Magnetization steps of spins 1/2 on a ring of 11 with second-neighbour bonds

All 11 sites have spin s = 1/2. H = Σ J Sᵢ·Sⱼ over 22 bonds:
J = 1 on the path 1–2–…–11, 1–3, 1–10, 1–11, 2–4, 2–11, 3–5, 4–6, 5–7, 6–8, 7–9, 8–10, 9–11
Bound the lowest energy E(S) of each total spin. With M the total Sᶻ, which M are provably the ground state's in H − hM?

Bounds on E(S) are rounded outwards (lower ones down, upper ones up), and the largest ε is rounded up. Gaps, steps and percentages come from the printed numbers.

The polarized state has E(11/2) = 22×0.25 = 5.5. A magnon Σ uᵢS⁻ᵢ lowers this by ε if εuᵢ = Σⱼ J sⱼ(uᵢ − uⱼ). Here Σⱼ J sⱼ is 2 on every site, which leads to ε(ε⁵ − 11ε⁴ + (187/4)ε³ − (759/8)ε² + (1441/16)ε − 979/32)² = 0. The largest ε is just under 3.1019 (2-fold). Magnons are bosons whose hard cores and SᶻSᶻ repulsion (J > 0) only raise the energy, so E(11/2 − k) ≥ 5.5 − 3.1019k, and ε is the saturation field.

For S = 5/2, split H − 3.25M into solvable pieces and their symmetry images, whose minima add up to a lower bound. S(A) sums the spins on the sites A, and a ⊗ b → c gives the sizes of two spins and of their sum. M′ is a piece's own M:
  0.5 S₁·S₃ − 0.5M′ is least at 1/2 ⊗ 1/2 → 0: 0.5×(−0.75) − 0.5×0 = −0.375; likewise S₁·S₁₀, S₂·S₄, S₂·S₁₁, S₃·S₅, S₄·S₆, S₅·S₇, S₆·S₈, S₇·S₉, S₈·S₁₀ and S₉·S₁₁
  0.25 S(1,2,3)² − 0.75M′ is least at spin 1/2: 0.25×0.75 − 0.75×(1/2) = −0.1875 [11 images]
Bonds in several pieces get their full J: 2×0.5 = 1 on 1–2, 1–3 (and bonds equivalent by symmetry). The pieces' fields total 3×0.75 + 2×0.5 = 3.25 on every site. Subtract the squares' s(s+1) terms, 6.1875. The sum is −11×0.375 − 11×0.1875 − 6.1875 = −12.375, so at M = S, E(S) ≥ −12.375 + 3.25S.

A moment bound minimizes ⟨H⟩ requiring only ⟨O†O⟩ ≥ 0 for spin polynomials O of a given degree (at degree 3, scalars and vectors on connected sites), and that S² acts as S(S+1) in the moments used. From degree 2 it also uses two facts about a sector's lowest state: ⟨[H, Sᵢ·Sⱼ×Sₖ]⟩ = 0, and ⟨[O, [H, O]]⟩ ≥ 0 for O = Σ c Sᵢ·Sⱼ. At S = 5/2 the sizes are 5 (<0.1 s), 65 (<0.1 s) and 318 (0.3 s) moments. Certified bounds on E(S), with the pieces retuned for each S:
S | multiplets | magnons ≥ | pieces ≥ | degree 1 ≥ | degree 2 ≥ | degree 3 ≥ | trial ≤
9/2 | 10 | 2.398 | 2.250 | −2.111 | 2.288 | 2.398 | 2.399
7/2 | 44 | −0.704 | −1.000 | −4.649 | −0.623 | −0.465 | −0.361
5/2 | 110 | −3.806 | −4.250 | −6.623 | −2.933 | −2.805 | −2.674
3/2 | 165 | −6.908 | −6.750 | −8.033 | −4.544 | −4.440 | −4.264
1/2 | 132 | −10.010 | −6.875 | −8.879 | −5.431 | −5.318 | −5.257

Relative to the spectrum's width, about 5.5 + 5.257 = 10.757, the worst gaps to the trial energies are 44% for magnons (at S = 1/2), 23% for pieces (at S = 3/2), 42% for degree 1 (at S = 9/2), 2.6% for degree 2 (at S = 3/2) and 1.6% for degree 3 (at S = 3/2).

M = S is lowest wherever its trial energy − hS is below the lower bound − hS′ of every other spin S′. That proves these steps below saturation:
  M = 1/2 between h = 0 and −4.44 + 5.257 = 0.817
  M = 3/2 between h = −4.264 + 5.318 = 1.054 and −2.805 + 4.264 = 1.459
  M = 5/2 between h = −2.674 + 4.44 = 1.766 and −0.465 + 2.674 = 2.209
  M = 7/2 between h = −0.361 + 2.805 = 2.444 and 2.398 + 0.361 = 2.759
  M = 9/2 between h = 2.399 + 0.465 = 2.864 and 5.5 − 2.399 = 3.101
The widest of these, at 1/11 of the full M, spans 26% of the saturation field.